Density-matrix bounds for 1-chlorobutadiene (C₄H₅Cl) as the C2–C3 bond stretches, (8e, 8o)

The model geometry is planar Cs, with these bond lengths in Å: C1–C2 1.33; C2–C3 1.44; C3–C4 1.33; C4–Cl 1.72; C1–H1 1.08; C1–H2 1.08; C2–H3 1.08; C3–H4 1.08; C4–H5 1.08. Angles: C3–C2–C1 123°, C4–C3–C2 123°, Cl–C4–C3 123°, H3–C2–C1 120°, H1–C1–C2 122°, H2–C1–C2 122°, H4–C3–C2 117°, H5–C4–C3 123°. Dihedrals: C4–C3–C2–C1 180°, Cl–C4–C3–C2 180°, C3–C2–C1–H1 0°. From there C2–C3 is set to r = 1.2, 1.44, 1.7, 2.1, 2.4, 2.9 and 3.6 Å, the pieces moving rigidly. At each point H is the Coulomb Hamiltonian of 8 electrons in the 8 natural orbitals of a ¹A′ CASSCF/6-31G solution, with 19 inner orbitals (17 a′, 2 a″) kept full. This finite model is defined by its integrals in double precision, and its lower bounds say nothing about the continuum.

Orbitals at 1.44 Å (Cs labels; main atomic weights):
1 (a′): σ(C2–C3); C2 2p 35%, C3 2p 34%
2 (a′): σ(C1–H1); H1 1s 41%, C1 2p 37%
3 (a″): π(C–C); C2 2p 34%, C3 2p 33%, C1 2p 17%
4 (a″): π(C1–C2, C3–C4); C4 2p 34%, C1 2p 33%, C2/C3 2p 32%
5 (a″): π*(C1–C2, C3–C4); C1 2p 33%, C4 2p 31%, C3 2p 18%
6 (a″): π*(C–C); C2 2p 35%, C3 2p 33%, C1 2p 17%
7 (a′): σ*(C1–H1); H1 1s 47%, C1 2p 22%, C1 2s 15%
8 (a′): σ*(C2–C3); C2 2p 27%, C3 2p 23%, C3 2s 17%

E(r) is H's lowest singlet eigenvalue, in millihartree (mEh) from −613.736 hartree. The correlation energy will mean its depth below the restricted Hartree–Fock solution of H that is reached from Φ, the closed-shell determinant of these orbitals with most weight in that state. How do the lower bounds hold up along this path, and do MP2 or coupled cluster fall below them?

Energy bounds are rounded outwards (lower ones down, upper ones up), and MP2, CCSD and CCSD(T) energies towards E. The bounds' gaps, and the percentages that follow, come from the printed numbers.

⟨H⟩ is linear in the one- and two-electron density matrices (the moments), so its minimum under conditions that every state obeys is a lower bound, here certified in interval arithmetic. The minimizing moments are called the optimum. With annihilators a, occupations n = a†a and their total N, ⟨B†B⟩ ≥ 0 for any linear combination B of monomials aa (D), a†a† (Q) or a†a (G). For aaa (T1) or a†aa (T2), the three-electron terms cancel in ⟨B†B + BB†⟩ ≥ 0. The moments are spin-invariant, and obey the sum rules ⟨X(N − 8)⟩ = ⟨XS_z⟩ = 0 for X = 1 or a†a.

Full CI gives the trial state Ψ (¹A′), which is numerically exact, so the gaps below are the lower bounds' own slack.
r | natural occupations | weight of Φ | correlation energy | E ≤
1.2 Å | 1.99 1.98 1.95 1.81 0.19 0.05 0.02 0.01 | 0.87 | 97.9 | −19.000
1.44 Å | 1.98 1.98 1.93 1.87 0.13 0.06 0.02 0.02 | 0.89 | 101 | −100.530
1.7 Å | 1.98 1.96 1.92 1.89 0.11 0.08 0.04 0.02 | 0.88 | 109 | −83.350
2.1 Å | 1.98 1.91 1.90 1.89 0.11 0.10 0.09 0.02 | 0.85 | 128 | −19.100
2.4 Å | 1.98 1.90 1.89 1.80 0.20 0.11 0.10 0.02 | 0.80 | 147 | 21.245
2.9 Å | 1.98 1.89 1.89 1.54 0.46 0.11 0.11 0.02 | 0.68 | 192 | 59.330
3.6 Å | 1.98 1.89 1.88 1.21 0.79 0.12 0.11 0.02 | 0.53 | 258 | 73.982

Lower bounds, with each gap as a share of the correlation energy:
r | DQ | DQG | DQG+T1 | DQG+T1+T2
1.2 Å | −386 (375%) | −29.62 (11%) | −21.11 (2.2%) | −19.217 (0.22%)
1.44 Å | −775 (668%) | −111.59 (11%) | −102.73 (2.2%) | −100.812 (0.28%)
1.7 Å | −1059 (895%) | −94.42 (10%) | −85.58 (2.0%) | −83.685 (0.31%)
2.1 Å | −1236 (951%) | −30.52 (8.9%) | −21.62 (2.0%) | −19.588 (0.38%)
2.4 Å | −1290 (892%) | 9.54 (8.0%) | 18.51 (1.9%) | 20.697 (0.37%)
2.9 Å | −1339 (728%) | 47.46 (6.2%) | 57.07 (1.2%) | 58.946 (0.20%)
3.6 Å | −1397 (570%) | 63.40 (4.1%) | 72.874 (0.43%) | 73.779 (0.079%)
mean seconds | 0.1 | 0.2 | 0.5 | 3.8

Next is the DQG optimum, uncertified. An eigenvalue is the least value of a condition's mean square over B with coefficients of norm 1 (– if above −10⁻⁵).
r | DQG gap | largest difference from Ψ's occupations | T1 eigenvalue | T2 eigenvalue | gap closed by T1
1.2 Å | 10.62 | 0.0090 | −0.0064 | −0.0096 | 80%
1.44 Å | 11.06 | 0.012 | −0.0092 | −0.016 | 80%
1.7 Å | 11.07 | 0.013 | −0.0097 | −0.017 | 80%
2.1 Å | 11.42 | 0.012 | −0.014 | −0.021 | 78%
2.4 Å | 11.705 | 0.014 | −0.018 | −0.026 | 77%
2.9 Å | 11.87 | 0.015 | −0.021 | −0.031 | 81%
3.6 Å | 10.582 | 0.030 | −0.025 | −0.036 | 90%

At 1.44 Å, Ψ has the leading weights |22220000⟩ 0.887, |22202000⟩ 0.039, |22111100⟩ 0.035 (digits are occupations of that point's natural orbitals, in order). The DQG optimum violates T1, for example on orbitals 3 [π(C–C)], 4 [π(C1–C2, C3–C4)], 5 [π*(C1–C2, C3–C4)] and 6 [π*(C–C)]. Take B₁ = a₅↑a₄↓a₄↑ and B₂ = a₆↓a₄↑a₃↑ (braces are anticommutators).
rounded mean of | Ψ | DQG
{B₁†, B₁} = n₄↑n₄↓n₅↑ + (1−n₄↑)(1−n₄↓)(1−n₅↑) = 1 − n₄↑ − n₄↓ − n₅↑ + n₄↑n₄↓ + n₄↑n₅↑ + n₄↓n₅↑ | 0.0108 | 0.0062
{B₂†, B₂} = n₃↑n₄↑n₆↓ + (1−n₃↑)(1−n₄↑)(1−n₆↓) | 0.0035 | 0.0013
{B₁†, B₂} = −[n₄↑ + (1−n₄↑)]a†₄↓a†₅↑a₆↓a₃↑ = −a†₄↓a†₅↑a₆↓a₃↑ | 0.0038 | 0.0064
In the last column the cross term's size exceeds the Cauchy–Schwarz limit √(0.0062×0.0013) = 0.0028. For B = B₁ − B₂, ⟨B†B + BB†⟩ = 0.0062 + 0.0013 − 2×0.0064 = −0.0053, against 0.0067 in Ψ. Alone, this 2×2 block gives E ≥ −111.50, closing 0.8% of the gap.

That optimum also violates T2, for example on orbitals 3 [π(C–C)], 4 [π(C1–C2, C3–C4)], 5 [π*(C1–C2, C3–C4)] and 6 [π*(C–C)]. Take B₁ = a†₅↓a₆↑a₃↑ and B₂ = a†₃↓a₄↑a₃↑.
rounded mean of | Ψ | DQG
{B₁†, B₁} = n₃↑(1−n₅↓)n₆↑ + (1−n₃↑)n₅↓(1−n₆↑) = n₅↓ − n₃↑n₅↓ + n₃↑n₆↑ − n₅↓n₆↑ | 0.0110 | 0.0057
{B₂†, B₂} = n₃↑(1−n₃↓)n₄↑ + (1−n₃↑)n₃↓(1−n₄↑) | 0.0038 | 0.0010
{B₁†, B₂} = [n₃↑ + (1−n₃↑)]a†₃↓a†₆↑a₅↓a₄↑ = a†₃↓a†₆↑a₅↓a₄↑ | −0.0038 | −0.0064
In the last column the cross term's size exceeds the Cauchy–Schwarz limit √(0.0057×0.0010) = 0.0024. For B = B₁ + B₂, ⟨B†B + BB†⟩ = 0.0057 + 0.0010 − 2×0.0064 = −0.0061, against 0.0072 in Ψ. Alone, this 2×2 block gives E ≥ −111.50, closing 0.8% of the gap.

At 2.9 Å, where the DQG gap is largest in mEh, Ψ has the leading weights |22220000⟩ 0.678, |22202000⟩ 0.192, |22020200⟩ 0.018. The DQG optimum violates T1, for example on orbitals 3 [π(C3–C4)], 4 [σ(C2–C3)], 5 [σ*(C2–C3)] and 6 [π*(C3–C4)]. Take B₁ = a₅↓a₅↑a₃↑ and B₂ = a₆↓a₅↑a₄↑.
rounded mean of | Ψ | DQG
{B₁†, B₁} = n₃↑n₅↑n₅↓ + (1−n₃↑)(1−n₅↑)(1−n₅↓) = 1 − n₃↑ − n₅↑ − n₅↓ + n₃↑n₅↑ + n₃↑n₅↓ + n₅↑n₅↓ | 0.241 | 0.237
{B₂†, B₂} = n₄↑n₅↑n₆↓ + (1−n₄↑)(1−n₅↑)(1−n₆↓) | 0.014 | 0.005
{B₁†, B₂} = [n₅↑ + (1−n₅↑)]a†₃↑a†₅↓a₆↓a₄↑ = a†₃↑a†₅↓a₆↓a₄↑ | −0.044 | −0.054
In the last column the cross term's size exceeds the Cauchy–Schwarz limit √(0.237×0.005) = 0.034. For B = B₁ + 4B₂, ⟨B†B + BB†⟩ = 0.237 + 16×0.005 − 8×0.054 = −0.115, against 0.113 in Ψ. Alone, this 2×2 block gives E ≥ 47.59, closing 1.1% of the gap.

That optimum also violates T2, for example on orbitals 2 [π(C1–C2, C2–C3)], 4 [σ(C2–C3)], 5 [σ*(C2–C3)] and 7 [π*(C1–C2, C2–C3)]. Take B₁ = a†₄↓a₅↓a₂↑ and B₂ = a†₄↓a₇↓a₄↑.
rounded mean of | Ψ | DQG
{B₁†, B₁} = n₂↑(1−n₄↓)n₅↓ + (1−n₂↑)n₄↓(1−n₅↓) = n₄↓ − n₂↑n₄↓ + n₂↑n₅↓ − n₄↓n₅↓ | 0.243 | 0.237
{B₂†, B₂} = n₄↑(1−n₄↓)n₇↓ + (1−n₄↑)n₄↓(1−n₇↓) | 0.017 | 0.003
{B₁†, B₂} = [(1−n₄↓) + n₄↓]a†₂↑a†₅↓a₇↓a₄↑ = a†₂↑a†₅↓a₇↓a₄↑ | 0.042 | 0.050
In the last column the cross term's size exceeds the Cauchy–Schwarz limit √(0.237×0.003) = 0.027. For B = B₁ − 4B₂, ⟨B†B + BB†⟩ = 0.237 + 16×0.003 − 8×0.050 = −0.115, against 0.179 in Ψ. Alone, this 2×2 block gives E ≥ 47.57, closing 0.9% of the gap.

At 3.6 Å, Ψ has the leading weights |22220000⟩ 0.528, |22202000⟩ 0.335, |22020200⟩ 0.025. The DQG optimum violates T1, for example on orbitals 4 [σ(C2–C3)] and 5 [σ*(C2–C3)]. For B = a₅↓a₅↑a₄↑, {B†, B} = n₄↑n₅↑n₅↓ + (1−n₄↑)(1−n₅↑)(1−n₅↓) = 1 − n₄↑ − n₅↑ − n₅↓ + n₄↑n₅↑ + n₄↑n₅↓ + n₅↑n₅↓ has the rounded mean 0.000 in Ψ, but −0.007 in that optimum. Alone, this inequality, the better of two tried, gives E ≥ 63.48, closing 0.8% of the gap.

MP2, CCSD (iterated from the CISD amplitudes) and CCSD(T) are floating-point values for the same H, on the restricted Hartree–Fock solution that Φ relaxes to. A value below a lower bound is marked with the first rung that shows it. A ? means that the printed bounds do not decide. Unmarked values lie above E.
r | HOMO–LUMO gap (hartree) | MP2 | CCSD | CCSD(T)
1.2 Å | 0.43 | 20.3 | −18.49 | −19.169 ?
1.44 Å | 0.48 | −61.3 | −99.94 | −100.433
1.7 Å | 0.53 | −40.8 | −82.86 | −83.196
2.1 Å | 0.57 | 32.2 | −18.76 | −19.003
2.4 Å | 0.50 | 82.4 | 21.46 | 21.179 ?
2.9 Å | 0.35 | 141.9 | 58.84 < DQG+T1+T2 | 58.27 < DQG+T1+T2
3.6 Å | 0.23 | 171.9 | 71.7 < DQG+T1 | 70.4 < DQG+T1
CCSD is below this H's exact energy at 2.9 Å and 3.6 Å, at 3.6 Å by at least 73.779 − 71.7 = 2.079 mEh (0.81% of the correlation energy). CCSD(T) is below this H's exact energy at 2.9 Å and 3.6 Å, at 3.6 Å by at least 73.779 − 70.4 = 3.379 mEh (1.3% of the correlation energy).

One point's lower bound and another's upper bound enclose E(3.6 Å) − E(1.44 Å), which the trial energies put at 174.512.
conditions | at least | at most | width over that
DQG | 63.40 − (−100.530) = 163.93 | 73.982 − (−111.59) = 185.572 | 12%
DQG+T1 | 72.874 − (−100.530) = 173.404 | 73.982 − (−102.73) = 176.712 | 1.9%
DQG+T1+T2 | 73.779 − (−100.530) = 174.309 | 73.982 − (−100.812) = 174.794 | 0.28%
DQG proves that 1.44 Å is the lowest of these points in this orbital space, whereas DQ cannot rule out 1.2 Å, 1.7 Å, 2.1 Å, 2.4 Å, 2.9 Å or 3.6 Å.